# Aronszajn's intermediate Hamiltonians, which keep a few squares of a positive perturbation: 4 electrons in 4 orbitals of the molecule CC(N)=S

The molecule C₂H₅NS (SMILES CC(N)=S, with its heavy atoms numbered from the left). Bond lengths in Å: C2–N 1.34; C2–S 1.64. We keep 4 electrons in 4 localized RHF/6-31G orbitals, and freeze the other 36. Filled in the mean field: 1 = π(C2–N), 2 = σ(C2–S). Empty: 3 = σ*(C2–S), 4 = π*(N–C2–S). The exchange integrals (pq|pq) listed below are rounded up, to keep the repulsion positive.

H = Σ h_pq E_pq + ½ Σ (pq|rs) (E_pq E_rs − δ_qr E_ps), where E_pq = a†_p↑ a_q↑ + a†_p↓ a_q↓. It is defined by these rounded integrals, in millihartree, with h_pq = h_qp and (pq|rs) = (qp|rs) = (rs|pq). Any others are zero.
h11 = −1676, h22 = −2112, h33 = −1056, h44 = −1380, h14 = 21, h23 = −181
(11|11) = 585, (11|22) = 300, (11|33) = 274, (11|44) = 376, (22|22) = 670, (22|33) = 554, (22|44) = 459, (33|33) = 515, (33|44) = 421, (44|44) = 476
(12|12) = 5, (13|13) = 4, (14|14) = 75, (23|23) = 127, (24|24) = 29, (34|34) = 28
(11|14) = 102, (11|23) = 55, (22|14) = −67, (22|23) = 73, (33|14) = −59, (33|23) = 39, (44|14) = −41, (44|23) = 89
(12|13) = 3, (12|24) = −10, (12|34) = −8, (13|24) = −7, (13|34) = −8, (14|23) = −19, (24|34) = 21

Proved bounds are rounded outwards, and the gaps between them come from the printed numbers. Means, estimates and other approximate numbers below are rounded one at a time, so a list of them can miss its exact total in the last digit, and one that shows as zero may just be small.

Let E be the lowest energy of 4 electrons in a singlet. The plan is to write H = B + V, where B's spectrum is known and V is positive, and then to keep just enough of V. We use the whole space to decide what to keep. But the proof needs V's action on only a few states, so it also works when there are infinitely many, provided that B has only finitely many levels, and no continuum, below E. Write n1 = E_11, T12 = E_12 + E_21 and so on.

## A trial state

H is small enough to diagonalize numerically, so we use the ground state and its energy to choose a short trial state, allowing up to nine configurations and 30 determinants in all. For an upper bound, mix these configurations, where |↑20↓⟩ means a†_1↑ a†_2↑ a†_2↓ a†_4↓ acting on the vacuum, and so on:
φ1 = |2200⟩
φ2 = |2020⟩
φ3 = |0202⟩
φ4 = |↑↑↓↓⟩ − 2|↑↓↑↓⟩ + |↑↓↓↑⟩ + |↓↑↑↓⟩ − 2|↓↑↓↑⟩ + |↓↓↑↑⟩
φ5 = |2002⟩
φ6 = |↑20↓⟩ − |↓20↑⟩
The determinant |2200⟩ has the energy −2·1676 − 2·2112 + 585 + 670 + 4·300 − 2·5 = −5131. By the Slater–Condon rules, the lower triangle of ⟨φi|H + 5131|φj⟩ is
φ1: 0
φ2: 127, 1855
φ3: 75, 0, 1071
φ4: −114, −66, −66, 16506
φ5: 29, 28, 5, 48, 1434
φ6: −2, 0, −288, 198, 20, 912
Take ψ = 200 φ1 − 13 φ2 − 15 φ3 + φ4 − 4 φ5 − 4 φ6. Then ⟨ψ|H + 5131|ψ⟩ = −619368 and ⟨ψ|ψ⟩ = 40454, so E ≤ −5131 − 619368/40454 ≤ −5146.3.

## Choosing the solvable part

Taking V to be the whole repulsion would leave a lowest energy of about −7639, which is far too low. So put only the repulsion of the density's fluctuation into V. That is ½ Σ (pq|rs) δE_pq δE_rs, with each δE measured from its mean in φ1, and an exact Cholesky factorization shows that it is a sum of squares. What it leaves of H is
−3710 − 240.5 n1 − 587.5 n2 + 263 n3 − 14 n4 + 69.5 T14 + 7 T23
Squaring a_p ± a_q and its adjoint bounds each ±T_pq by n_p + n_q, by 4 − n_p − n_q, and so by 2. Use the first if φ1 has fewer than two electrons in p and q, the second if it has more, and otherwise 2. Putting those squares into V too leaves
B = −3863 − 240.5 n1 − 587.5 n2 + 263 n3 − 14 n4

From here on, measure energies from −5131, so that the upper bound from ψ is −15.3. With the occupations written in a row, the lowest of B's 20 singlet levels are
−388 for 2200, −161.5 for 1201, 65 for 0202, 115.5 for 1210, 185.5 for 2101
Each square that we keep will have rank one, so adding it to B can lift only one level past a given energy. So a tight bound needs a square for each level of B below E. If no level lies between E and the energy of ψ, that is two squares.

## Keeping one square

Since V = H − B is positive, the Cauchy–Schwarz inequality gives V ≥ V|ψ⟩⟨ψ|V/⟨ψ|V|ψ⟩. More generally, for several states u,
V ≥ Σ V|u_j⟩ (S⁻¹)_jk ⟨u_k|V, with S_jk = ⟨u_j|V|u_k⟩,
because the difference is (1 − R)† V (1 − R), for R = Σ |u_j⟩ (S⁻¹)_jk ⟨u_k|V. Call B plus the right-hand side H′. It acts on each u just as H does, so it is best to start with a good trial state.
For the normalized ψ, V has a mean of about 362, and Vψ has a length of about 383, with 94% of its weight on 2200 and 5.6% on 2020, leaving out any smaller parts.

The lowest levels of H′ are now about −161.5, −15.6 and 65.4. In its lowest state, the part of V that has been left out has a mean of about 617.4.

## The second square

Let w be the lowest state of H′, normalized, and V′ the part of V that is left out. Adding a state χ to the u raises the energy of w by ⟨χ|V′|w⟩²/⟨χ|V′|χ⟩, but the lowest level can't rise past the present second one. For each new square, we evaluate that formula for every configuration of up to six determinants that the u don't already span. The leading candidates are those in the top three, either by that formula or by their weight in w. Here are the leading candidates out of 20 configurations, with computed values.

|2200⟩: weight 0.000 in w, raises its energy by 0.5, new lowest level −161.4
|2020⟩: weight 0.000 in w, raises its energy by 0.0, new lowest level −161.5
|↑20↓⟩ − |↓20↑⟩: weight 1.000 in w, raises its energy by 617.4, new lowest level −15.6
|↑02↓⟩ − |↓02↑⟩: weight 0.000 in w, raises its energy by 21.6, new lowest level −146.9
|0202⟩: weight 0.000 in w, raises its energy by 40.7, new lowest level −154.3

Take χ1 = |↑20↓⟩ − |↓20↑⟩. For the normalized χ1, V has a mean of about 618, and Vχ1 has a length of about 665, with 86% of its weight on 1201, 9.4% on 0202 and 3.6% on 1021, leaving out any smaller parts.

The lowest levels of H′ are now about −15.6, 33.9 and 115.5. In its lowest state, the part of V that has been left out has a mean of about 0.4.
The lowest level is now within about 12% of the upper bound, which is our rule for stopping.

## Proving the bound

Completing squares in two different orders shows that the number of levels of H′ below L is the number of levels of B below L, less the number of negative eigenvalues of the Weinstein–Aronszajn matrix
W_jk = S_jk + ⟨u_j|V (B − L)⁻¹ V|u_k⟩.
Take L = −15.7, which has two levels of B below it. With the states as written, and not normalized, the lower triangle of W is about
ψ: −2292
χ1: −524, −2936
Gaussian elimination in exact arithmetic, on the unrounded matrix, gives pivots of about −2292 and −2816, of which two are negative. So H′ has no level below L, and E ≥ −5131 − 15.7 = −5146.7.

## Result

So −5146.7 ≤ E ≤ −5146.3 is proved for this Hamiltonian. The window is 0.4 millihartree wide, against the 15.3 by which the upper bound lies below the mean-field determinant. Diagonalizing in floating point gives E ≈ −5146.5, which isn't part of the proof.

# The same method for one C–N π bond and one C–S σ bond of the molecule CC(N)=S with its C2–S bond stretched to 2.30 Å

The molecule C₂H₅NS (SMILES CC(N)=S, with its heavy atoms numbered from the left), with its C2–S bond stretched from 1.64 to 2.30 Å. Bond lengths in Å: C2–N 1.34. We keep 4 electrons in 4 localized RHF/6-31G orbitals, and freeze the other 36. Filled in the mean field: 1 = π(C2–N), 2 = σ(C2–S). Empty: 3 = σ*(C2–S), 4 = π*(C2–N). The exchange integrals (pq|pq) listed below are rounded up, to keep the repulsion positive.

H = Σ h_pq E_pq + ½ Σ (pq|rs) (E_pq E_rs − δ_qr E_ps), where E_pq = a†_p↑ a_q↑ + a†_p↓ a_q↓. It is defined by these rounded integrals, in units of 5 millihartree, with h_pq = h_qp and (pq|rs) = (qp|rs) = (rs|pq). Any others are zero.
h11 = −339, h22 = −343, h33 = −206, h44 = −290, h14 = −8, h23 = −49
(11|11) = 113, (11|22) = 61, (11|33) = 45, (11|44) = 85, (22|22) = 114, (22|33) = 83, (22|44) = 91, (33|33) = 88, (33|44) = 63, (44|44) = 109
(12|12) = 2, (13|13) = 1, (14|14) = 20, (23|23) = 23, (24|24) = 10, (34|34) = 4
(11|14) = −20, (11|23) = 14, (22|14) = 16, (22|23) = 22, (33|14) = 9, (33|23) = −3, (44|14) = 11, (44|23) = 25
(12|13) = 1, (12|24) = 4, (12|34) = 2, (13|24) = 2, (13|34) = 1, (14|23) = 6, (24|34) = 5

Let E be the lowest energy of 4 electrons in a singlet.

## A trial state

H is small enough to diagonalize numerically, so we use the ground state and its energy to choose a short trial state, allowing up to nine configurations and 30 determinants in all. For an upper bound, mix these configurations, where |↑20↓⟩ means a†_1↑ a†_2↑ a†_2↓ a†_4↓ acting on the vacuum, and so on:
φ1 = |2200⟩
φ2 = |2020⟩
φ3 = |0202⟩
φ4 = |2002⟩
φ5 = |↑↑↓↓⟩ − 2|↑↓↑↓⟩ + |↑↓↓↑⟩ + |↓↑↑↓⟩ − 2|↓↑↓↑⟩ + |↓↓↑↑⟩
φ6 = |↑20↓⟩ − |↓20↑⟩
φ7 = |2↑↓0⟩ − |2↓↑0⟩
φ8 = |0↑↓2⟩ − |0↓↑2⟩
φ9 = |0022⟩
The determinant |2200⟩ has the energy −2·339 − 2·343 + 113 + 114 + 4·61 − 2·2 = −897. By the Slater–Condon rules, the lower triangle of ⟨φi|H + 897|φj⟩ is
φ1: 0
φ2: 23, 186
φ3: 20, 0, 198
φ4: 10, 4, 2, 161
φ5: 36, 24, 24, −12, 1926
φ6: 0, 0, 62, −8, 66, 186
φ7: 0, −50, 0, 10, −42, 20, 196
φ8: 0, 0, 36, 2, 162, 20, 40, 554
φ9: 0, 20, 23, 1, 36, 0, 0, −14, 346
Take ψ = 200 φ1 − 26 φ2 − 22 φ3 − 11 φ4 − 4 φ5 + 8 φ6 − 8 φ7 + 3 φ8 + 3 φ9. Then ⟨ψ|H + 897|ψ⟩ = −266969 and ⟨ψ|ψ⟩ = 41756, so E ≤ −897 − 266969/41756 ≤ −903.39.

## Choosing the solvable part

Taking V to be the whole repulsion would leave a lowest energy of about −1398, which is far too low. So put only the repulsion of the density's fluctuation into V. That is ½ Σ (pq|rs) δE_pq δE_rs, with each δE measured from its mean in φ1, and an exact Cholesky factorization shows that it is a sum of squares. What it leaves of H is
−698 − 59 n1 − 67.5 n2 − 8 n3 − 9.5 n4 − 14 T14 + 10.5 T23
Squaring a_p ± a_q and its adjoint bounds each ±T_pq by n_p + n_q, by 4 − n_p − n_q, and so by 2. Use the first if φ1 has fewer than two electrons in p and q, the second if it has more, and otherwise 2. Putting those squares into V too leaves
B = −747 − 59 n1 − 67.5 n2 − 8 n3 − 9.5 n4

From here on, measure energies from −897, so that the upper bound from ψ is −6.39. With the occupations written in a row, the lowest of B's 20 singlet levels are
−103 for 2200, −53.5 for 1201, −52 for 1210, −45 for 2101, −43.5 for 2110, −4 for 0202, −2.5 for 0211, −1 for 0220
Each square that we keep will have rank one, so adding it to B can lift only one level past a given energy. So a tight bound needs a square for each level of B below E. If no level lies between E and the energy of ψ, that is five squares.

## Keeping one square

For the normalized ψ, V has a mean of about 92.2, and Vψ has a length of about 94.8, with 99% of its weight on 2200, leaving out any smaller parts.

The lowest levels of H′ are now about −53.57, −52.00 and −45.00. In its lowest state, the part of V that has been left out has a mean of about 146.26.

## The second square

Here are the leading candidates out of 20 configurations, with computed values.

|2200⟩: weight 0.003 in w, raises its energy by 1.27, new lowest level −53.25
|2↑↓0⟩ − |2↓↑0⟩: weight 0.000 in w, raises its energy by 0.58, new lowest level −53.53
|↑20↓⟩ − |↓20↑⟩: weight 0.997 in w, raises its energy by 146.23, new lowest level −52.00
|↑02↓⟩ − |↓02↑⟩: weight 0.000 in w, raises its energy by 2.78, new lowest level −52.58
|0202⟩: weight 0.000 in w, raises its energy by 9.06, new lowest level −52.00

Take χ1 = |↑20↓⟩ − |↓20↑⟩. For the normalized χ1, V has a mean of about 146.5, and Vχ1 has a length of about 156.0, with 88% of its weight on 1201, 7.9% on 0202 and 2.2% on 1021, leaving out any smaller parts.

The lowest levels of H′ are now about −52.00, −45.00 and −43.64. In its lowest state, the part of V that has been left out has a mean of about 141.00.

## The third square

|2200⟩: weight 0.000 in w, raises its energy by 0.00, new lowest level −52.00
|2↑↓0⟩ − |2↓↑0⟩: weight 0.000 in w, raises its energy by 0.00, new lowest level −52.00
|↑2↓0⟩ − |↓2↑0⟩: weight 1.000 in w, raises its energy by 141.00, new lowest level −45.00
|↑↓20⟩ − |↓↑20⟩: weight 0.000 in w, raises its energy by 1.82, new lowest level −51.55
|02↑↓⟩ − |02↓↑⟩: weight 0.000 in w, raises its energy by 4.22, new lowest level −51.22

Take χ2 = |↑2↓0⟩ − |↓2↑0⟩. For the normalized χ2, V has a mean of about 141.0, and Vχ2 has a length of about 145.8, with 94% of its weight on 1210, 4.2% on 0211 and 1.5% on 1120, leaving out any smaller parts.

The lowest levels of H′ are now about −45.00, −43.64 and −9.88. In its lowest state, the part of V that has been left out has a mean of about 114.94.

## The fourth square

|2↑0↓⟩ − |2↓0↑⟩: weight 1.000 in w, raises its energy by 114.94, new lowest level −43.64
|20↑↓⟩ − |20↓↑⟩: weight 0.000 in w, raises its energy by 0.51, new lowest level −44.84
|↑↓20⟩ − |↓↑20⟩: weight 0.000 in w, raises its energy by 0.01, new lowest level −45.00
|↑↓02⟩ − |↓↑02⟩: weight 0.000 in w, raises its energy by 0.66, new lowest level −44.81
|02↑↓⟩ − |02↓↑⟩: weight 0.000 in w, raises its energy by 0.01, new lowest level −45.00

Take χ3 = |2↑0↓⟩ − |2↓0↑⟩. For the normalized χ3, V has a mean of about 115.0, and Vχ3 has a length of about 115.7, with 99% of its weight on 2101, leaving out any smaller parts.

The lowest levels of H′ are now about −43.64, −9.88 and −6.97. In its lowest state, the part of V that has been left out has a mean of about 139.81.

## The fifth square

|2200⟩: weight 0.004 in w, raises its energy by 1.33, new lowest level −43.36
|2↑↓0⟩ − |2↓↑0⟩: weight 0.990 in w, raises its energy by 139.76, new lowest level −10.07
|2020⟩: weight 0.000 in w, raises its energy by 6.82, new lowest level −41.95
|0202⟩: weight 0.000 in w, raises its energy by 0.00, new lowest level −43.64
|0↑↓2⟩ − |0↓↑2⟩: weight 0.000 in w, raises its energy by 1.76, new lowest level −43.13

Take χ4 = |2↑↓0⟩ − |2↓↑0⟩. For the normalized χ4, V has a mean of about 141.5, and Vχ4 has a length of about 148.3, with 91% of its weight on 2110, 5.7% on 2020 and 1.8% on 0112, leaving out any smaller parts.

The lowest levels of H′ are now about −10.07, −7.00 and −5.97. In its lowest state, the part of V that has been left out has a mean of about 156.88.

## The sixth square

|2200⟩: weight 0.000 in w, raises its energy by 63.23, new lowest level −7.19
|↑↓↑↓⟩ − |↑↓↓↑⟩ − |↓↑↑↓⟩ + |↓↑↓↑⟩: weight 0.008 in w, raises its energy by 1.10, new lowest level −9.95
2|↑↑↓↓⟩ − |↑↓↑↓⟩ − |↑↓↓↑⟩ − |↓↑↑↓⟩ − |↓↑↓↑⟩ + 2|↓↓↑↑⟩: weight 0.006 in w, raises its energy by 2.89, new lowest level −9.84
|0202⟩: weight 0.807 in w, raises its energy by 153.94, new lowest level −7.04
|0↑↓2⟩ − |0↓↑2⟩: weight 0.000 in w, raises its energy by 3.52, new lowest level −9.33

Take χ5 = |0202⟩. For the normalized χ5, V has a mean of about 202.0, and Vχ5 has a length of about 210.8, with 92% of its weight on 0202 and 4.3% on 1201, leaving out any smaller parts.

The lowest levels of H′ are now about −7.04, −5.97 and −0.94. In its lowest state, the part of V that has been left out has a mean of about 7.31.
The lowest level is now within about 12% of the upper bound, which is our rule for stopping.

## Proving the bound

Take L = −7.05, which has five levels of B below it. With the states as written, and not normalized, the lower triangle of W is about
ψ: −765
χ1: 1322, 674
χ2: 0, 0, −154
χ3: 0, 0, −47.7, −446
χ4: 642, −131, 0, 0, −679
χ5: 2725, 3991, 0, 0, −9.21, 13561
Gaussian elimination in exact arithmetic, on the unrounded matrix, gives pivots of about −765, 2957, −154, −432, −464 and −1545, of which five are negative. So H′ has no level below L, and E ≥ −897 − 7.05 = −904.05.

## Result

So −904.05 ≤ E ≤ −903.39 is proved for this Hamiltonian. The window is 0.66 wide (about 3.3 millihartree), against the 6.39 by which the upper bound lies below the mean-field determinant. Diagonalizing in floating point gives E ≈ −903.51, which isn't part of the proof.

# The same method for one C–O σ bond and one O–H σ bond of cyanic acid with its C–O–H angle at 180°

Cyanic acid (CHNO, SMILES OC#N), with its C–O–H angle set to 180°. Bond lengths in Å: O–C 1.28; O–H 0.96. We keep 4 electrons in 4 localized RHF/6-31G* orbitals, and freeze the other 18. Filled in the mean field: 1 = σ(O–C), 2 = σ(O–H). Empty: 3 = σ*(O–H), 4 = σ*(O–C). The exchange integrals (pq|pq) listed below are rounded up, to keep the repulsion positive.

H = Σ h_pq E_pq + ½ Σ (pq|rs) (E_pq E_rs − δ_qr E_ps), where E_pq = a†_p↑ a_q↑ + a†_p↓ a_q↓. It is defined by these rounded integrals, in units of 5 millihartree, with h_pq = h_qp and (pq|rs) = (qp|rs) = (rs|pq). Any others are zero.
h11 = −623, h22 = −621, h33 = −322, h44 = −328, h12 = −58, h13 = 18, h14 = −75, h23 = −73, h34 = −11
(11|11) = 172, (11|22) = 105, (11|33) = 86, (11|44) = 154, (22|22) = 172, (22|33) = 140, (22|44) = 99, (33|33) = 139, (33|44) = 81, (44|44) = 151
(12|12) = 4, (13|13) = 6, (14|14) = 37, (23|23) = 32, (24|24) = 5, (34|34) = 4
(11|12) = 8, (11|13) = −17, (11|14) = 20, (11|23) = 23, (11|24) = 8, (11|34) = −10, (22|12) = −3, (22|13) = 1, (22|14) = 29, (22|23) = 26, (22|24) = −11, (22|34) = −11, (33|12) = −6, (33|13) = 6, (33|14) = 22, (33|23) = 1, (33|24) = −9, (33|34) = −7, (44|12) = 6, (44|13) = −14, (44|14) = 10, (44|23) = 23, (44|24) = 7, (44|34) = −9
(12|13) = −2, (12|14) = 5, (12|23) = 4, (12|24) = 3, (13|14) = −3, (13|23) = −7, (13|24) = −2, (13|34) = 2, (14|23) = 11, (14|24) = −1, (14|34) = −7, (23|24) = −1, (23|34) = −6, (24|34) = 1

Let E be the lowest energy of 4 electrons in a singlet.

## A trial state

H is small enough to diagonalize numerically, so we use the ground state and its energy to choose a short trial state, allowing up to nine configurations and 30 determinants in all. For an upper bound, mix these configurations, where |↑↓20⟩ means a†_1↑ a†_2↓ a†_3↑ a†_3↓ acting on the vacuum, and so on:
φ1 = |2200⟩
φ2 = |0202⟩
φ3 = |2020⟩
φ4 = 2|↑↑↓↓⟩ − |↑↓↑↓⟩ − |↑↓↓↑⟩ − |↓↑↑↓⟩ − |↓↑↓↑⟩ + 2|↓↓↑↑⟩
φ5 = |↑↓20⟩ − |↓↑20⟩
φ6 = |0220⟩
φ7 = |↑↓02⟩ − |↓↑02⟩
φ8 = |2↑↓0⟩ − |2↓↑0⟩
φ9 = |2002⟩
The determinant |2200⟩ has the energy −2·623 − 2·621 + 172 + 172 + 4·105 − 2·4 = −1732. By the Slater–Condon rules, the lower triangle of ⟨φi|H + 1732|φj⟩ is
φ1: 0
φ2: 37, 543
φ3: 32, 0, 485
φ4: 78, 66, 66, 6420
φ5: 14, 0, −110, 12, 1012
φ6: 6, 4, 4, 12, −132, 653
φ7: 2, −96, 0, −12, 8, 0, 1112
φ8: 2, 0, −48, −36, 0, 4, 14, 518
φ9: 5, 4, 4, 12, 0, 0, −74, 2, 695
Take ψ = 500 φ1 − 34 φ2 − 35 φ3 − 5 φ4 − 11 φ5 − 6 φ6 − 4 φ7 − 5 φ8 − 3 φ9. Then ⟨ψ|H + 1732|ψ⟩ = −1520330 and ⟨ψ|ψ⟩ = 253050, so E ≤ −1732 − 1520330/253050 ≤ −1738.00.

## Choosing the solvable part

Taking V to be the whole repulsion would leave a lowest energy of about −2563, which is far too low. So put only the repulsion of the density's fluctuation into V. That is ½ Σ (pq|rs) δE_pq δE_rs, with each δE measured from its mean in φ1, and an exact Cholesky factorization shows that it is a sum of squares. What it leaves of H is
−1108 − 178.5 n1 − 173.5 n2 + 39.5 n3 + 79.5 n4 − 46.5 T12 − 7 T13 + 5.5 T14 + 12 T23 − 3.5 T24 − 43 T34
Squaring a_p ± a_q and its adjoint bounds each ±T_pq by n_p + n_q, by 4 − n_p − n_q, and so by 2. Use the first if φ1 has fewer than two electrons in p and q, the second if it has more, and otherwise 2. Putting those squares into V too leaves
B = −1350 − 132 n1 − 127 n2 − 3.5 n3 + 36.5 n4

From here on, measure energies from −1732, so that the upper bound from ψ is −6.00. With the occupations written in a row, the lowest of B's 20 singlet levels are
−136 for 2200, −12.5 for 2110, −7.5 for 1210, 27.5 for 2101, 32.5 for 1201, 111 for 2020
Each square that we keep will have rank one, so adding it to B can lift only one level past a given energy. So a tight bound needs a square for each level of B below E. If no level lies between E and the energy of ψ, that is three squares.

## Keeping one square

For the normalized ψ, V has a mean of about 126.6, and Vψ has a length of about 130.7, with 98% of its weight on 2200, leaving out any smaller parts.

The lowest levels of H′ are now about −12.50, −9.11 and −4.61. In its lowest state, the part of V that has been left out has a mean of about 270.72.

## The second square

Here are the leading candidates out of 20 configurations, with computed values.

|2200⟩: weight 0.000 in w, raises its energy by 0.43, new lowest level −12.37
|2↑↓0⟩ − |2↓↑0⟩: weight 1.000 in w, raises its energy by 270.71, new lowest level −9.19
|2↑0↓⟩ − |2↓0↑⟩: weight 0.000 in w, raises its energy by 6.05, new lowest level −11.75
|↑2↓0⟩ − |↓2↑0⟩: weight 0.000 in w, raises its energy by 6.91, new lowest level −12.40

Take χ1 = |2↑↓0⟩ − |2↓↑0⟩. For the normalized χ1, V has a mean of about 271.5, and Vχ1 has a length of about 284.8, with 91% of its weight on 2110, 2.5% on 1210, 2.0% on 2101 and 1.7% on 0112, leaving out any smaller parts.

The lowest levels of H′ are now about −9.19, −4.65 and 26.53. In its lowest state, the part of V that has been left out has a mean of about 166.17.

## The third square

|2200⟩: weight 0.346 in w, raises its energy by 0.08, new lowest level −9.17
|2020⟩: weight 0.001 in w, raises its energy by 0.01, new lowest level −9.19
|↑2↓0⟩ − |↓2↑0⟩: weight 0.629 in w, raises its energy by 165.92, new lowest level −6.27
|↑20↓⟩ − |↓20↑⟩: weight 0.000 in w, raises its energy by 6.32, new lowest level −8.44
|↑↓↑↓⟩ − |↑↓↓↑⟩ − |↓↑↑↓⟩ + |↓↑↓↑⟩: weight 0.000 in w, raises its energy by 1.18, new lowest level −8.84

Take χ2 = |↑2↓0⟩ − |↓2↑0⟩. For the normalized χ2, V has a mean of about 270.5, and Vχ2 has a length of about 281.8, with 92% of its weight on 1210, 2.5% on 2110 and 2.5% on 1201, leaving out any smaller parts.

The lowest levels of H′ are now about −6.27, 26.34 and 30.48. In its lowest state, the part of V that has been left out has a mean of about 0.72.
The lowest level is now within about 12% of the upper bound, which is our rule for stopping.

## Proving the bound

Take L = −6.28, which has three levels of B below it. With the states as written, and not normalized, the lower triangle of W is about
ψ: −989206
χ1: 51065, −26324
χ2: 341704, −23830, −119926
Gaussian elimination in exact arithmetic, on the unrounded matrix, gives pivots of about −989206, −23688 and −272, of which three are negative. So H′ has no level below L, and E ≥ −1732 − 6.28 = −1738.28.

## Result

So −1738.28 ≤ E ≤ −1738.00 is proved for this Hamiltonian. The window is 0.28 wide (about 1.4 millihartree), against the 6 by which the upper bound lies below the mean-field determinant. Diagonalizing in floating point gives E ≈ −1738.10, which isn't part of the proof.

# The same method for 6 electrons in 5 orbitals of triplet methylnitrene

Triplet methylnitrene (CH₃N, SMILES C[N]). Its heavy atoms lie along y. Bond lengths in Å: C–H5 1.10. We keep 6 electrons in 5 localized ROHF/6-31G* orbitals of the triplet, and freeze the other 10. Filled in the mean field: 1 = sp(N), 2 = σ(C–H5). Half filled: 3 = px(N), 4 = pz(N). Empty: 5 = σ*(C–H5). The exchange integrals (pq|pq) listed below are rounded up, to keep the repulsion positive.

H = Σ h_pq E_pq + ½ Σ (pq|rs) (E_pq E_rs − δ_qr E_ps), where E_pq = a†_p↑ a_q↑ + a†_p↓ a_q↓. It is defined by these rounded integrals, in millihartree, with h_pq = h_qp and (pq|rs) = (qp|rs) = (rs|pq). Any others are zero.
h11 = −3113, h22 = −2473, h33 = −2787, h44 = −2773, h55 = −1588, h12 = 15, h13 = −25, h15 = −11, h23 = −162, h25 = −136, h35 = 106
(11|11) = 755, (11|22) = 259, (11|33) = 621, (11|44) = 621, (11|55) = 261, (22|22) = 669, (22|33) = 315, (22|44) = 296, (22|55) = 620, (33|33) = 653, (33|44) = 589, (33|55) = 313, (44|44) = 653, (44|55) = 296, (55|55) = 623
(12|12) = 3, (13|13) = 99, (14|14) = 99, (15|15) = 5, (23|23) = 27, (24|24) = 2, (25|25) = 150, (34|34) = 33, (35|35) = 20, (45|45) = 2
(11|12) = 4, (11|15) = 13, (11|23) = 60, (11|25) = 25, (11|35) = −63, (22|12) = −8, (22|13) = 13, (22|15) = −9, (22|23) = −63, (22|25) = 8, (22|35) = 33, (33|12) = −1, (33|13) = −1, (33|15) = 7, (33|23) = 62, (33|25) = 28, (33|35) = −56, (44|12) = −1, (44|13) = 1, (44|15) = 7, (44|23) = 55, (44|25) = 38, (44|35) = −50, (55|12) = −7, (55|13) = 8, (55|15) = −6, (55|23) = −56, (55|25) = 1, (55|35) = 35
(12|13) = 12, (12|15) = −1, (12|23) = 1, (12|25) = −3, (12|35) = −1, (13|15) = −18, (13|23) = −2, (13|25) = −4, (13|35) = 1, (14|24) = −1, (14|34) = 1, (14|45) = 1, (15|23) = 2, (15|25) = −1, (15|35) = −2, (23|25) = 20, (23|35) = −18, (24|34) = 5, (25|35) = −30, (34|45) = −4

Let E be the lowest energy of 6 electrons in a triplet.

## A trial state

H is small enough to diagonalize numerically, so we use the ground state and its energy to choose a short trial state, allowing up to nine configurations and 30 determinants in all. For an upper bound, mix these configurations, where |22↑↑0⟩ means a†_1↑ a†_1↓ a†_2↑ a†_2↓ a†_3↑ a†_4↑ acting on the vacuum, and so on:
φ1 = |22↑↑0⟩
φ2 = |20↑↑2⟩
φ3 = |2↑0↑2⟩
φ4 = |2↑↑↑↓⟩ − 2|2↑↓↑↑⟩ + |2↓↑↑↑⟩
φ5 = |202↑↑⟩
The determinant |22↑↑0⟩ has the energy −2·3113 − 2·2473 − 2787 − 2773 + 755 + 669 + 4·259 + 2·621 + 2·621 + 2·315 + 2·296 + 589 − 2·3 − 99 − 99 − 27 − 2 − 33 = −10243. By the Slater–Condon rules, the lower triangle of ⟨φi|H + 10243|φj⟩ is
φ1: 0
φ2: 150, 1731
φ3: 30, −86, 1639
φ4: −54, 54, −52, 4543
φ5: 20, −73, −18, −101, 1481
Take ψ = 100 φ1 − 9 φ2 − 2 φ3 + φ4 − 2 φ5. Then ⟨ψ|H + 10243|ψ⟩ = −149794 and ⟨ψ|ψ⟩ = 10095, so E ≤ −10243 − 149794/10095 ≤ −10257.8.

## Choosing the solvable part

Taking V to be the whole repulsion would leave a lowest energy of about −17151, which is far too low. So put only the repulsion of the density's fluctuation into V. That is ½ Σ (pq|rs) δE_pq δE_rs, with each δE measured from its mean in φ1, and an exact Cholesky factorization shows that it is a sum of squares. What it leaves of H is
−8832 − 323.5 n1 − 431.5 n2 − 89 n3 − 91.5 n4 + 383 n5 + 9 T12 + 1.5 T13 + 8 T15 − 44 T23 + T25 − 48.5 T35
Squaring a_p ± a_q and its adjoint bounds each ±T_pq by n_p + n_q, by 4 − n_p − n_q, and so by 2. Use the first if φ1 has fewer than two electrons in p and q, the second if it has more, and otherwise 2. Putting those squares into V too leaves
B = −9068 − 313 n1 − 378.5 n2 − 92 n3 − 91.5 n4 + 334.5 n5

From here on, measure energies from −10243, so that the upper bound from ψ is −14.8. With the occupations written in a row, the lowest of B's 45 triplet levels are
−391.5 for 22110, −170.5 for 12210, −170 for 12120, −105 for 21210, −104.5 for 21120, 34.5 for 22101, 35 for 22011, 116.5 for 11220
Each square that we keep will have rank one, so adding it to B can lift only one level past a given energy. So a tight bound needs a square for each level of B below E. If no level lies between E and the energy of ψ, that is five squares.

## Keeping one square

For the normalized ψ, V has a mean of about 364, and Vψ has a length of about 387, with 94% of its weight on 22110 and 5.5% on 20112, leaving out any smaller parts.

The lowest levels of H′ are now about −170.5, −170.0 and −105.0. In its lowest state, the part of V that has been left out has a mean of about 450.5.

## The second square

Here are the leading candidates out of 45 configurations, with computed values.

|22↑↑0⟩: weight 0.000 in w, raises its energy by 0.0, new lowest level −170.5
|22↑0↑⟩: weight 0.000 in w, raises its energy by 0.0, new lowest level −170.5
|↑22↑0⟩: weight 1.000 in w, raises its energy by 450.5, new lowest level −170.0
2|↑↑↓↑2⟩ − |↑↓↑↑2⟩ − |↓↑↑↑2⟩: weight 0.000 in w, raises its energy by 1.3, new lowest level −170.0
|↑02↑2⟩: weight 0.000 in w, raises its energy by 29.7, new lowest level −170.0

Take χ1 = |↑22↑0⟩. For the normalized χ1, V has a mean of about 451, and Vχ1 has a length of about 478, with 89% of its weight on 12210 and 9.8% on 10212, leaving out any smaller parts.

The lowest levels of H′ are now about −170.0, −105.0 and −104.5. In its lowest state, the part of V that has been left out has a mean of about 451.0.

## The third square

|22↑↑0⟩: weight 0.000 in w, raises its energy by 0.0, new lowest level −170.0
|22↑0↑⟩: weight 0.000 in w, raises its energy by 0.0, new lowest level −170.0
|↑2↑20⟩: weight 1.000 in w, raises its energy by 451.0, new lowest level −105.0
|↑↑022⟩: weight 0.000 in w, raises its energy by 0.9, new lowest level −169.5
|↑0↑22⟩: weight 0.000 in w, raises its energy by 29.8, new lowest level −150.9

Take χ2 = |↑2↑20⟩. For the normalized χ2, V has a mean of about 451, and Vχ2 has a length of about 478, with 89% of its weight on 12120 and 9.9% on 10122, leaving out any smaller parts.

The lowest levels of H′ are now about −105.0, −104.5 and −16.0. In its lowest state, the part of V that has been left out has a mean of about 695.3.

## The fourth square

|22↑↑0⟩: weight 0.000 in w, raises its energy by 0.0, new lowest level −105.0
|2↑2↑0⟩: weight 0.999 in w, raises its energy by 695.3, new lowest level −104.5
|2↑↓↑↑⟩ − |2↓↑↑↑⟩: weight 0.000 in w, raises its energy by 12.3, new lowest level −104.5
3|2↑↑↑↓⟩ − |2↑↑↓↑⟩ − |2↑↓↑↑⟩ − |2↓↑↑↑⟩: weight 0.000 in w, raises its energy by 13.1, new lowest level −104.5
|↑02↑2⟩: weight 0.000 in w, raises its energy by 0.0, new lowest level −105.0

Take χ3 = |2↑2↑0⟩. For the normalized χ3, V has a mean of about 696, and Vχ3 has a length of about 708, with 97% of its weight on 21210 and 2.9% on 21111, leaving out any smaller parts.

The lowest levels of H′ are now about −104.5, −16.0 and 34.5. In its lowest state, the part of V that has been left out has a mean of about 689.9.

## The fifth square

|2↑↑20⟩: weight 0.999 in w, raises its energy by 689.9, new lowest level −16.0
|2↑02↑⟩: weight 0.000 in w, raises its energy by 15.6, new lowest level −97.3
|20↑2↑⟩: weight 0.000 in w, raises its energy by 1.6, new lowest level −103.8
|↑202↑⟩: weight 0.000 in w, raises its energy by 0.0, new lowest level −104.5
|↑0↑22⟩: weight 0.000 in w, raises its energy by 0.0, new lowest level −104.5

Take χ4 = |2↑↑20⟩. For the normalized χ4, V has a mean of about 691, and Vχ4 has a length of about 697, with 98% of its weight on 21120, leaving out any smaller parts.

The lowest levels of H′ are now about −16.0, 34.5 and 35.2. In its lowest state, the part of V that has been left out has a mean of about 5.5.
The lowest level is now within about 12% of the upper bound, which is our rule for stopping.

## Proving the bound

Take L = −16.1, which has five levels of B below it. With the states as written, and not normalized, the lower triangle of W is about
ψ: −747
χ1: −19.0, −842
χ2: 0, 0, −851
χ3: −451, 97.0, 0, −4702
χ4: 0, 0, 88.2, 0, −4678
Gaussian elimination in exact arithmetic, on the unrounded matrix, gives pivots of about −747, −842, −851, −4415 and −4669, of which five are negative. So H′ has no level below L, and E ≥ −10243 − 16.1 = −10259.1.

## Result

So −10259.1 ≤ E ≤ −10257.8 is proved for this Hamiltonian. The window is 1.3 millihartree wide, against the 14.8 by which the upper bound lies below the mean-field determinant. Diagonalizing in floating point gives E ≈ −10258.2, which isn't part of the proof.